A nuclear rotor with two frozen quasiparticles at spin 13: bounds from sums of squares

A rigid core with rotational constants a_k = 2, 1, 6 carries a fixed angular momentum j = (9/2, 0, 11/2). Its energy is Σ a_k (S_k − j_k)², less the constant 222. On the 27 states of S = 13, with [S_x, S_y] = iS_z,
H = 2 S_x² + S_y² + 6 S_z² − 18 S_x − 66 S_z.
Bound the lowest eigenvalue E.

Bounds are rounded outwards (lower ones down, upper ones up). Gaps and percentages come from the printed numbers, unless stated otherwise.

A coherent state along the unit vector n has ⟨S_x²⟩ = 162.5 n_x² + 6.5, so ⟨H⟩ = 325 n_x² + 162.5 n_y² + 975 n_z² − 234 n_x − 858 n_z + 58.5. At n = (√0.5166, 0.45, 0.53), E ≤ −89.7. At the unrounded minimum the curvatures of ⟨H⟩/S are 6.633 and 95.56, so harmonic fluctuations would lower its −89.75 by (√95.56 − √6.633)²/4, to −102.71 (uncertified). With m the projection on the unrounded best n, the states m = 12 and 11 lie 51.1 and 102 above m = 13, and |⟨13|H|11⟩| ≈ 32.1. Mixing m ≥ 11 gives E ≤ −99.24, m ≥ 9 gives E ≤ −101.97, m ≥ 5 gives E ≤ −104.92 and m ≥ −3 gives E ≤ −107.58.

Berezin–Lieb. H is an integral over coherent-state projectors, which resolve the identity, of a function found by S_x → 14 n_x and S_x² → 14·14.5 n_x² − 7. So E is at least that function's minimum on the sphere. The function is 406 n_x² + 203 n_y² + 1218 n_z² − 252 n_x − 924 n_z − 63. Adding −203 (n² − 1) and completing squares, E ≥ −63 + 203 − 126²/203 − 462²/1015 ≥ −148.5.

Real squares. Adding −1 times the Casimir S_x² + S_y² + S_z² = 182 gives H − 182 = S_x² + 5 S_z² − 18 S_x − 66 S_z. Completing each square, E ≥ 182 − 9² − 33²/5 ≥ −116.8. Equality would need the sharp values S_x = 9 and S_z = 6.6, against ΔS_y ΔS_z ≥ |⟨S_x⟩|/2 = 4.5.

Complex squares are positive too, and bring in the commutators:
A = 1.03 S_x + 0.1 iS_y − 8.85, A†A = 1.0609 S_x² + 0.01 S_y² − 18.231 S_x − 0.103 S_z + 78.3225,
B = 5.03 S_z − 0.3 iS_y − 32.95, B†B = 0.09 S_y² + 25.3009 S_z² − 1.509 S_x − 331.477 S_z + 1085.7025.
With −0.97 times the Casimir,
H − 176.54 = 1.03 S_x² + 0.03 S_y² + 5.03 S_z² − 18 S_x − 66 S_z = A†A/1.03 + B†B/5.03 + r S_y² − 8.85²/1.03 − 32.95²/5.03,
where r = 0.03 − 0.1²/1.03 − 0.3²/5.03 ≈ 0.0024 > 0. So E ≥ 176.54 − 8.85²/1.03 − 32.95²/5.03 ≥ −115.35.

Diagonalization gives E ≤ −107.6513, which is about 17.9 below the best coherent state's −89.75. Gaps are shares of that 17.9. The ground state's unrounded moments give ⟨A†A/1.03⟩ ≈ 5.4, ⟨B†B/5.03⟩ ≈ 2.2 and ⟨r S_y²⟩ ≈ 0.084. The harmonic estimate is too high by 28%. The best sums of squares of polynomials of degree d in the spin give these bounds, beside the (uncertified) moments of their dual solutions. Each row has its own certificate, which isn't printed, so d = 1 can beat the rounded squares above.
d | operators | E ≥ | gap | ⟨S_x²⟩ | ⟨S_y²⟩ | ⟨S_z²⟩ | ⟨S_x⟩ | ⟨S_z⟩ | time
1 | 4 | −115.0335 | 41% | 74.37 | 64.28 | 43.34 | 8.61 | 6.56 | 20 ms
2 | 9 | −107.6868 | 0.20% | 100.71 | 35.25 | 46.04 | 9.84 | 6.72 | 50 ms
3 | 16 | −107.6515 | 0.0011% | 101.06 | 34.87 | 46.08 | 9.85 | 6.72 | 0.2 s
exact | – | −107.6514 | – | 101.06 | 34.86 | 46.08 | 9.85 | 6.72 | –

For other spins, with the linear terms multiplied by S/13, the energy, that scale and each method's gap are below. The row S = 13 uses the figures above, and the others unrounded ones.
S | E ≤ | scale | Berezin–Lieb | real squares | d = 1 | d = 2
3 | −1.0 | 3.01 | 433% | 93% | 68% | 0.48%
13/2 | −20.9 | 8.23 | 278% | 61% | 46% | 0.025%
13 | −107.6 | 17.9 | 228% | 51% | 41% | 0.20%
26 | −473.8 | 35.2 | 224% | 55% | 49% | 0.92%
52 | −1976.5 | 61.3 | 265% | 79% | 75% | 5.4%